# Decoupling the two spins with squares of Cholesky vectors: one Si–H σ bond and one Si–S π bond of silanethione

Silanethione (H₂SSi, SMILES S=[SiH2]). Bond lengths in Å: S–Si 1.98; Si–H4 1.45. We keep 4 electrons in 4 localized RHF/6-31G* orbitals, and freeze the other 28. Filled in the mean field: 1 = σ(Si–H4), 2 = π(S–Si). Empty: 3 = π*(S–Si), 4 = σ*(Si–H4). The exchange integrals (pq|pq) listed below are rounded up, to keep the repulsion positive.

H = Σ h_pq E_pq + ½ Σ (pq|rs) (E_pq E_rs − δ_qr E_ps), where E_pq = a†_p↑ a_q↑ + a†_p↓ a_q↓. It is defined by these rounded integrals, in millihartree, with h_pq = h_qp and (pq|rs) = (qp|rs) = (rs|pq). Any others are zero.
h11 = −1635, h22 = −1180, h33 = −1063, h44 = −943, h14 = 23, h23 = 46
(11|11) = 592, (11|22) = 215, (11|33) = 298, (11|44) = 501, (22|22) = 383, (22|33) = 302, (22|44) = 237, (33|33) = 334, (33|44) = 301, (44|44) = 470
(12|12) = 4, (13|13) = 22, (14|14) = 116, (23|23) = 74, (24|24) = 6, (34|34) = 21
(11|14) = −75, (11|23) = −57, (22|14) = 28, (22|23) = 59, (33|14) = 39, (33|23) = −21, (44|14) = −67, (44|23) = −46
(12|13) = −9, (12|24) = 3, (12|34) = −8, (13|24) = −7, (13|34) = 18, (14|23) = −10, (24|34) = −8

Proved bounds are rounded outwards, and the gaps between them come from the printed numbers. Means, estimates and other approximate numbers below are rounded one at a time, so a list of them can miss its exact total in the last digit, and one that shows as zero may just be small. The bounds and gains that are used to compare choices come from unrounded coefficients, so a proof with rounded ones can differ from them. Choices that are combined are tuned again together, so their gains do not simply add.

The aim is to bound the lowest energy E of 4 electrons from below. Every level has a state with two electrons of each spin. One spin then has 6 states, against 36 for both together. So the plan is to pay for the repulsion between opposite spins with squares, and to solve what is left for each spin exactly.

## A trial state

H is small enough to diagonalize numerically, so we use the ground state and its energy to choose a short trial state, allowing up to seven configurations and 26 determinants in all. For an upper bound, mix these configurations, where |2↑↓0⟩ means a†_1↑ a†_1↓ a†_2↑ a†_3↓ acting on the vacuum, and so on:
φ1 = |2200⟩
φ2 = |2020⟩
φ3 = |0202⟩
φ4 = |2↑↓0⟩ − |2↓↑0⟩
φ5 = |↑↓↑↓⟩ − |↑↓↓↑⟩ − |↓↑↑↓⟩ + |↓↑↓↑⟩
φ6 = |0022⟩
The determinant |2200⟩ has the energy −2·1635 − 2·1180 + 592 + 383 + 4·215 − 2·4 = −3803. By the Slater–Condon rules, the lower triangle of ⟨φi|H + 3803|φj⟩ is
φ1: 0
φ2: 74, 481
φ3: 116, 0, 1346
φ4: 0, −160, 0, 516
φ5: 34, −12, −12, −54, 3008
φ6: 0, 116, 74, 0, 34, 1757
Take ψ = 100 φ1 − 17 φ2 − 9 φ3 − 5 φ4 − φ5 + φ6. Then ⟨ψ|H + 3803|ψ⟩ = −235208 and ⟨ψ|ψ⟩ = 10425, so E ≤ −3803 − 235208/10425 ≤ −3825.5.

## The repulsion between the spins

For one spin, let δn1 be the occupation of orbital 1 less its value in φ1, let T12 = a†_1 a_2 + a†_2 a_1, and so on, and let X_pq be δn_p for p = q and T_pq for p < q. Then
H = −1405 + H↑ + H↓ + C, with C = Σ (pq|rs) X_pq↑ X_rs↓.
Here H↑ has all the terms that act only on up electrons, along with the mean field of the down electrons in φ1, and likewise H↓. Eliminate δn4, since the δn add up to zero, and factorize C by Cholesky's method, each time taking the largest remaining diagonal element among the T that excite φ1. With the vectors rounded, and their weights lowered to keep the rest positive,
C = 115 L1↑ L1↓ + 72 L2↑ L2↓ + 21 L3↑ L3↓ + 3 L4↑ L4↓ + C′
L1 = T14 − 0.07 δn1 + 0.82 δn2 + 0.91 δn3 − 0.09 T23
L2 = T23 − 0.16 δn1 + 1.55 δn2 + 0.47 δn3
L3 = T13 − 0.41 T12 − 0.32 T24 + 0.82 T34
L4 = T24 + 0.06 T12 − 0.07 T13 − 0.65 T34
Exact elimination shows that the matrix of C′ is positive too, so C′ is a sum of more such terms.

## The plain squares

The square (L↑ + L↓)² shows that L↑ L↓ ≥ −½ L↑² − ½ L↓². Using this for every term cancels the repulsion within each spin too, and leaves each spin the one-electron operator
F = −1308 − 388 δn1 − 217.5 δn2 − 88.5 δn3 + 226.5 δn4 − 10.5 T14 + 39.5 T23
Its lowest eigenvalue, rounded down and checked in exact arithmetic, gives Onsager's bound, E ≥ −1405 − 2·1319.4 = −4043.8, which is about 218.3 below the upper bound. In φ1, each T_ia from a filled to an empty orbital has ⟨T_ia²⟩ = 1, so these squares have the mean Σ (ia|ia) = 22 + 116 + 74 + 6 = 218.

## Squares that nearly vanish

Let A be the anti-Hermitian partner of L, with a†_i a_a − a†_a a_i in place of each such T_ia, and no other terms. Then L + A annihilates φ1. For any w > 0 and any y,
w |L↑ + y A↑ + L↓/4w|² = ½ L↑ L↓ + w |L↑ + y A↑|² + L↓²/16w,
where |B|² = B†B, and the same square with the spins exchanged pays for the other half. The plain square has w = ¼ and y = 0. With y near 1, a larger w lowers φ1 less, but lowers the state that L excites more. Suppose that L has the weight K, and that the state excited by its first T lies Δ above φ1 in F. If nothing else mattered, the best values would be w = √(Δ² + K²)/4K and y = Δ/√(Δ² + K²), and would raise the bound by K + Δ − √(Δ² + K²).

That estimate takes each vector alone, and ignores all other states and terms. The last column is what each really adds to those above it, with every w and y tuned (computed, not proved).

| vector | K | Δ | estimated w | estimated gain | computed gain |
| --- | --- | --- | --- | --- | --- |
| L1 | 115 | 614.5 | 1.4 | 104.3 | 98.7 |
| L2 | 72 | 129 | 0.5 | 53.3 | 52.9 |
| L3 | 21 | 299.5 | 3.6 | 20.3 | 12.1 |
| L4 | 3 | 444 | 37.0 | 3.0 | 4.1 |

Treat L1, L2, L3 and L4, and keep the plain squares for the rest. Each spin is then left with the matrix F − Σ K (w |L + y A|² + L²/16w − ½ L²). Rounding can spoil the best w and y, so for a proof we tune them three times, with different safety margins, and keep the best rounded set.
Tuning gives (w, y) = (0.95, 0.98) for L1, (w, y) = (0.32, 0.94) for L2, (w, y) = (0.63, 0.96) for L3 and (w, y) = (5.7, 1.38) for L4. With one spin's occupations written in a row, the diagonal elements of its matrix are then about
1100: −1228, 1010: −1209, 0110: −1120, 1001: −1009, 0101: −1061, 0011: −1156
Its lowest eigenvector has a weight of about 0.73 on the mean field, and its lowest eigenvalue is at least −1235.5. So E ≥ −1405 − 2·1235.5 = −3876.

The lower bound is at most 50.5 below the upper bound. Evaluating each nonnegative part in ψ shows where that slack lies.

| part | slack |
| --- | --- |
| the squares for L1 | 1.9 |
| the squares for L2 | 15.4 |
| the squares for L3 | 5.0 |
| the squares for L4 | 4.7 |
| the plain squares for the rest of C | 6.2 |
| each spin's matrix, above its lowest eigenvalue | 17.3 |

## Recentring

Each spin can now move away from the mean field without paying for the repulsion between the two spins' displacements. To make it pay, measure each X from a new centre x. Then
C = Σ (pq|rs) [(X↑ − x)_pq (X↓ − x)_rs + x_pq (X↑ + X↓ − x)_rs].
Treat the first term as before, with the same A, and give each spin its own linear term and half of the constant. The best centres are the means of the X in the lowest state, or mixture of states, that results.

In the present eigenvector, the largest means are about −0.26 for δn2, 0.26 for δn3 and −0.88 for T23. A numerical search leads to the centres −0.01 for δn1, −0.08 for δn2, 0.08 for δn3, 0.01 for δn4, −0.01 for T14 and −0.02 for T23.
Tuning gives (w, y) = (1.12, 0.97) for L1, (w, y) = (0.43, 0.87) for L2, (w, y) = (1.03, 1.03) for L3 and (w, y) = (1.21, 1.03) for L4. With one spin's occupations written in a row, the diagonal elements of its matrix are then about
1100: −1221, 1010: −1212, 0110: −1186, 1001: −924, 0101: −1132, 0011: −1190
Its lowest eigenvector has a weight of about 0.95 on the mean field, and its lowest eigenvalue is at least −1221.2. So E ≥ −1405 − 2·1221.2 = −3847.4.

The lower bound is at most 21.9 below the upper bound. Evaluating each nonnegative part in ψ shows where that slack lies.

| part | slack |
| --- | --- |
| the squares for L1 | 1.0 |
| the squares for L2 | 8.6 |
| the squares for L3 | 3.7 |
| the squares for L4 | 0.4 |
| the plain squares for the rest of C | 6.2 |
| each spin's matrix, above its lowest eigenvalue | 1.9 |
| rounding of the total and of the rows above | 0.1 |

## Result

So −3847.4 ≤ E ≤ −3825.5 is proved for this Hamiltonian. The window is 21.9 millihartree wide, against the 22.5 by which the upper bound lies below the mean-field determinant. Diagonalizing in floating point gives E ≈ −3826.1, which isn't part of the proof.

# The same method for one Si–H σ bond and one Si–S π bond of silanethione with its Si–H4 bond stretched to 1.65 Å

Silanethione (H₂SSi, SMILES S=[SiH2]), with its Si–H4 bond stretched from 1.45 to 1.65 Å. Bond lengths in Å: S–Si 1.98. We keep 4 electrons in 4 localized RHF/6-31G* orbitals, and freeze the other 28. Filled in the mean field: 1 = σ(Si–H4), 2 = π(S–Si). Empty: 3 = π*(S–Si), 4 = σ*(Si–H4). The exchange integrals (pq|pq) listed below are rounded up, to keep the repulsion positive.

H = Σ h_pq E_pq + ½ Σ (pq|rs) (E_pq E_rs − δ_qr E_ps), where E_pq = a†_p↑ a_q↑ + a†_p↓ a_q↓. It is defined by these rounded integrals, in millihartree, with h_pq = h_qp and (pq|rs) = (qp|rs) = (rs|pq). Any others are zero.
h11 = −1522, h22 = −1170, h33 = −1042, h44 = −984, h14 = 2, h23 = 38
(11|11) = 545, (11|22) = 208, (11|33) = 285, (11|44) = 477, (22|22) = 384, (22|33) = 302, (22|44) = 231, (33|33) = 334, (33|44) = 292, (44|44) = 457
(12|12) = 4, (13|13) = 21, (14|14) = 120, (23|23) = 73, (24|24) = 5, (34|34) = 19
(11|14) = −62, (11|23) = −53, (22|14) = 32, (22|23) = 60, (33|14) = 46, (33|23) = −21, (44|14) = −60, (44|23) = −44
(12|13) = −8, (12|24) = 3, (12|34) = −7, (13|24) = −7, (13|34) = 17, (14|23) = −11, (24|34) = −7

The aim is to bound the lowest energy E of 4 electrons from below. Every level has a state with two electrons of each spin. One spin then has 6 states, against 36 for both together.

## A trial state

H is small enough to diagonalize numerically, so we use the ground state and its energy to choose a short trial state, allowing up to seven configurations and 26 determinants in all. For an upper bound, mix these configurations, where |2↑↓0⟩ means a†_1↑ a†_1↓ a†_2↑ a†_3↓ acting on the vacuum, and so on:
φ1 = |2200⟩
φ2 = |0202⟩
φ3 = |2020⟩
φ4 = |2↑↓0⟩ − |2↓↑0⟩
φ5 = |↑↓↑↓⟩ − |↑↓↓↑⟩ − |↓↑↑↓⟩ + |↓↑↓↑⟩
φ6 = |0022⟩
The determinant |2200⟩ has the energy −2·1522 − 2·1170 + 545 + 384 + 4·208 − 2·4 = −3631. By the Slater–Condon rules, the lower triangle of ⟨φi|H + 3631|φj⟩ is
φ1: 0
φ2: 120, 1078
φ3: 73, 0, 480
φ4: 0, 0, −162, 512
φ5: 36, −6, −6, −58, 2486
φ6: 0, 73, 120, 0, 36, 1500
Take ψ = 100 φ1 − 11 φ2 − 16 φ3 − 5 φ4 − 2 φ5 + 2 φ6. Then ⟨ψ|H + 3631|ψ⟩ = −268846 and ⟨ψ|ψ⟩ = 10447, so E ≤ −3631 − 268846/10447 ≤ −3656.7.

## The repulsion between the spins

For one spin, let δn1 be the occupation of orbital 1 less its value in φ1, let T12 = a†_1 a_2 + a†_2 a_1, and so on, and let X_pq be δn_p for p = q and T_pq for p < q. Then
H = −1345 + H↑ + H↓ + C, with C = Σ (pq|rs) X_pq↑ X_rs↓.
Eliminate δn4, since the δn add up to zero, and factorize C by Cholesky's method, each time taking the largest remaining diagonal element among the T that excite φ1. With the vectors rounded, and their weights lowered to keep the rest positive,
C = 119 L1↑ L1↓ + 71 L2↑ L2↓ + 20 L3↑ L3↓ + 2 L4↑ L4↓ + C′
L1 = T14 − 0.02 δn1 + 0.77 δn2 + 0.88 δn3 − 0.09 T23
L2 = T23 − 0.13 δn1 + 1.56 δn2 + 0.45 δn3
L3 = T13 − 0.38 T12 − 0.33 T24 + 0.81 T34
L4 = T24 + 0.17 T12 − 0.14 T13 − 0.59 T34
Exact elimination shows that the matrix of C′ is positive too, so C′ is a sum of more such terms.

## The plain squares

The square (L↑ + L↓)² shows that L↑ L↓ ≥ −½ L↑² − ½ L↓². Using this for every term cancels the repulsion within each spin too, and leaves each spin the one-electron operator
F = −1252.5 − 361 δn1 − 219 δn2 − 91.5 δn3 + 131.5 δn4 − 7 T14 + 40 T23
Its lowest eigenvalue, rounded down and checked in exact arithmetic, gives Onsager's bound, E ≥ −1345 − 2·1264.2 = −3873.4, which is about 216.7 below the upper bound. In φ1, each T_ia from a filled to an empty orbital has ⟨T_ia²⟩ = 1, so these squares have the mean Σ (ia|ia) = 21 + 120 + 73 + 5 = 219.

## Squares that nearly vanish

The last column is what each really adds to those above it, with every w and y tuned (computed, not proved).

| vector | K | Δ | estimated w | estimated gain | computed gain |
| --- | --- | --- | --- | --- | --- |
| L1 | 119 | 492.5 | 1.1 | 104.8 | 99.1 |
| L2 | 71 | 127.5 | 0.5 | 52.6 | 52.8 |
| L3 | 20 | 269.5 | 3.4 | 19.3 | 12.5 |
| L4 | 2 | 350.5 | 43.8 | 2.0 | 2.3 |

Treat L1, L2, L3 and L4, and keep the plain squares for the rest.
Tuning gives (w, y) = (0.81, 0.97) for L1, (w, y) = (0.32, 0.95) for L2, (w, y) = (0.68, 0.99) for L3 and (w, y) = (2.3, 1.31) for L4. With one spin's occupations written in a row, the diagonal elements of its matrix are then about
1100: −1171, 1010: −1150, 0110: −1071, 1001: −958, 0101: −1068, 0011: −1100
Its lowest eigenvector has a weight of about 0.72 on the mean field, and its lowest eigenvalue is at least −1180.8. So E ≥ −1345 − 2·1180.8 = −3706.6.

The lower bound is at most 49.9 below the upper bound.

| part | slack |
| --- | --- |
| the squares for L1 | 2.0 |
| the squares for L2 | 15.9 |
| the squares for L3 | 4.1 |
| the squares for L4 | 1.0 |
| the plain squares for the rest of C | 5.9 |
| each spin's matrix, above its lowest eigenvalue | 21.0 |

## Recentring

Each spin can now move away from the mean field without paying for the repulsion between the two spins' displacements. To make it pay, measure each X from a new centre x.

In the present eigenvector, the largest means are about −0.27 for δn2, 0.27 for δn3 and −0.89 for T23. A numerical search leads to the centres −0.01 for δn1, −0.07 for δn2, 0.07 for δn3, 0.01 for δn4, −0.01 for T14 and −0.03 for T23.
Tuning gives (w, y) = (0.92, 0.95) for L1, (w, y) = (0.43, 0.86) for L2, (w, y) = (0.94, 1.03) for L3 and (w, y) = (1.26, 1.03) for L4. With one spin's occupations written in a row, the diagonal elements of its matrix are then about
1100: −1167, 1010: −1153, 0110: −1118, 1001: −938, 0101: −1112, 0011: −1154
Its lowest eigenvector has a weight of about 1.00 on the mean field, and its lowest eigenvalue is at least −1166.9. So E ≥ −1345 − 2·1166.9 = −3678.8.

The lower bound is at most 22.1 below the upper bound.

| part | slack |
| --- | --- |
| the squares for L1 | 1.3 |
| the squares for L2 | 9.3 |
| the squares for L3 | 3.3 |
| the squares for L4 | 0.3 |
| the plain squares for the rest of C | 6.0 |
| each spin's matrix, above its lowest eigenvalue | 1.9 |

## Result

So −3678.8 ≤ E ≤ −3656.7 is proved for this Hamiltonian. The window is 22.1 millihartree wide, against the 25.7 by which the upper bound lies below the mean-field determinant. Diagonalizing in floating point gives E ≈ −3657.2, which isn't part of the proof.

# The same method for one Si–H σ bond and one Si–S π bond of silanethione with its Si–H4 bond stretched to 3.10 Å

Silanethione (H₂SSi, SMILES S=[SiH2]), with its Si–H4 bond stretched from 1.45 to 3.10 Å. Bond lengths in Å: S–Si 1.98. We keep 4 electrons in 4 localized RHF/6-31G* orbitals, and freeze the other 28. Filled in the mean field: 1 = σ(Si–H4), 2 = π(S–Si). Empty: 3 = π*(S–Si), 4 = σ*(Si–H4). The exchange integrals (pq|pq) listed below are rounded up, to keep the repulsion positive.

H = Σ h_pq E_pq + ½ Σ (pq|rs) (E_pq E_rs − δ_qr E_ps), where E_pq = a†_p↑ a_q↑ + a†_p↓ a_q↓. It is defined by these rounded integrals, in millihartree, with h_pq = h_qp and (pq|rs) = (qp|rs) = (rs|pq). Any others are zero.
h11 = −1063, h22 = −1131, h33 = −944, h44 = −990, h14 = −53, h23 = 3
(11|11) = 362, (11|22) = 173, (11|33) = 226, (11|44) = 343, (22|22) = 391, (22|33) = 299, (22|44) = 211, (33|33) = 336, (33|44) = 247, (44|44) = 348
(12|12) = 4, (13|13) = 17, (14|14) = 134, (23|23) = 71, (24|24) = 5, (34|34) = 15
(11|14) = −45, (11|23) = −35, (22|14) = 50, (22|23) = 61, (33|14) = 73, (33|23) = −24, (44|14) = −36, (44|23) = −23
(12|13) = −7, (12|24) = 3, (12|34) = −6, (13|24) = −5, (13|34) = 15, (14|23) = −16, (24|34) = −4

The aim is to bound the lowest energy E of 4 electrons from below. Every level has a state with two electrons of each spin. One spin then has 6 states, against 36 for both together.

## A trial state

H is small enough to diagonalize numerically, so we use the ground state and its energy to choose a short trial state, allowing up to seven configurations and 26 determinants in all. For an upper bound, mix these configurations, where |2↑↓0⟩ means a†_1↑ a†_1↓ a†_2↑ a†_3↓ acting on the vacuum, and so on:
φ1 = |2200⟩
φ2 = |0202⟩
φ3 = |2020⟩
φ4 = |0022⟩
φ5 = |↑↓↑↓⟩ − |↑↓↓↑⟩ − |↓↑↑↓⟩ + |↓↑↓↑⟩
φ6 = |2↑↓0⟩ − |2↓↑0⟩
φ7 = |0↑↓2⟩ − |0↓↑2⟩
The determinant |2200⟩ has the energy −2·1063 − 2·1131 + 362 + 391 + 4·173 − 2·4 = −2951. By the Slater–Condon rules, the lower triangle of ⟨φi|H + 2951|φj⟩ is
φ1: 0
φ2: 134, 282
φ3: 71, 0, 505
φ4: 0, 71, 134, 725
φ5: 42, 8, 8, 42, 910
φ6: 2, 0, −168, 0, −68, 518
φ7: 0, 44, 0, −126, −14, 268, 1020
Take ψ = 50 φ1 − 20 φ2 − 8 φ3 + 4 φ4 − 2 φ5 − 3 φ6 + 2 φ7. Then ⟨ψ|H + 2951|ψ⟩ = −201930 and ⟨ψ|ψ⟩ = 3022, so E ≤ −2951 − 201930/3022 ≤ −3017.8.

## The repulsion between the spins

For one spin, let δn1 be the occupation of orbital 1 less its value in φ1, let T12 = a†_1 a_2 + a†_2 a_1, and so on, and let X_pq be δn_p for p = q and T_pq for p < q. Then
H = −1099 + H↑ + H↓ + C, with C = Σ (pq|rs) X_pq↑ X_rs↓.
Eliminate δn4, since the δn add up to zero, and factorize C by Cholesky's method, each time taking the largest remaining diagonal element among the T that excite φ1. With the vectors rounded, and their weights lowered to keep the rest positive,
C = 133 L1↑ L1↓ + 68 L2↑ L2↓ + 16 L3↑ L3↓ + 3 L4↑ L4↓ + C′
L1 = T14 − 0.07 δn1 + 0.64 δn2 + 0.81 δn3 − 0.12 T23
L2 = T23 − 0.19 δn1 + 1.36 δn2 + 0.17 δn3
L3 = T13 − 0.41 T12 − 0.29 T24 + 0.88 T34
L4 = T24 + 0.3 T12 − 0.1 T13 + 0.02 T34
Exact elimination shows that the matrix of C′ is positive too, so C′ is a sum of more such terms.

## The plain squares

The square (L↑ + L↓)² shows that L↑ L↓ ≥ −½ L↑² − ½ L↓². Using this for every term cancels the repulsion within each spin too, and leaves each spin the one-electron operator
F = −1039.5 − 251.5 δn1 − 238.5 δn2 − 113.5 δn3 − 133 δn4 − 11.5 T14 + 42 T23
Its lowest eigenvalue, rounded down and checked in exact arithmetic, gives Onsager's bound, E ≥ −1099 − 2·1053.5 = −3206, which is about 188.2 below the upper bound. In φ1, each T_ia from a filled to an empty orbital has ⟨T_ia²⟩ = 1, so these squares have the mean Σ (ia|ia) = 17 + 134 + 71 + 5 = 227.

## Squares that nearly vanish

The last column is what each really adds to those above it, with every w and y tuned (computed, not proved).

| vector | K | Δ | estimated w | estimated gain | computed gain |
| --- | --- | --- | --- | --- | --- |
| L1 | 133 | 118.5 | 0.3 | 73.4 | 61.2 |
| L2 | 68 | 125 | 0.5 | 50.7 | 54.4 |
| L3 | 16 | 138 | 2.2 | 15.1 | 10.5 |
| L4 | 3 | 105.5 | 8.8 | 3.0 | 0.3 |

Treat L1, L2 and L3, and keep the plain squares for the rest.
Tuning gives (w, y) = (0.29, 0.6) for L1, (w, y) = (0.34, 1.01) for L2 and (w, y) = (0.79, 0.86) for L3. With one spin's occupations written in a row, the diagonal elements of its matrix are then about
1100: −979, 1010: −964, 0110: −944, 1001: −939, 0101: −966, 0011: −971
Its lowest eigenvector has a weight of about 0.65 on the mean field, and its lowest eigenvalue is at least −990.5. So E ≥ −1099 − 2·990.5 = −3080.

The lower bound is at most 62.2 below the upper bound.

| part | slack |
| --- | --- |
| the squares for L1 | 4.1 |
| the squares for L2 | 14.6 |
| the squares for L3 | 5.8 |
| the plain squares for the rest of C | 13.1 |
| each spin's matrix, above its lowest eigenvalue | 24.6 |

## Recentring

Each spin can now move away from the mean field without paying for the repulsion between the two spins' displacements. To make it pay, measure each X from a new centre x.

In the present eigenvector, the largest means are about −0.25 for δn2, 0.67 for T14 and −0.87 for T23. With every vector treated, and the centres tuned to suit, going back to the plain square would lose about 1.4 for L4 (computed, not proved). So treat the same vectors as before. For that choice, a numerical search leads to the centres −0.17 for δn1, −0.06 for δn2, 0.06 for δn3, 0.17 for δn4, −0.01 for T14 and −0.05 for T23.
Tuning gives (w, y) = (0.33, 0.65) for L1, (w, y) = (0.43, 0.95) for L2 and (w, y) = (0.48, 1.07) for L3. With one spin's occupations written in a row, the diagonal elements of its matrix are then about
1100: −974, 1010: −958, 0110: −926, 1001: −928, 0101: −973, 0011: −975
Its lowest eigenvector has a weight of about 0.00 on the mean field, and its lowest eigenvalue is at least −975. So E ≥ −1099 − 2·975 = −3049.

The lower bound is at most 31.2 below the upper bound.

| part | slack |
| --- | --- |
| the squares for L1 | 1.5 |
| the squares for L2 | 8.8 |
| the squares for L3 | 5.7 |
| the plain squares for the rest of C | 12.3 |
| each spin's matrix, above its lowest eigenvalue | 2.9 |

## Result

So −3049.0 ≤ E ≤ −3017.8 is proved for this Hamiltonian. The window is 31.2 millihartree wide, against the 66.8 by which the upper bound lies below the mean-field determinant. Diagonalizing in floating point gives E ≈ −3018.3, which isn't part of the proof.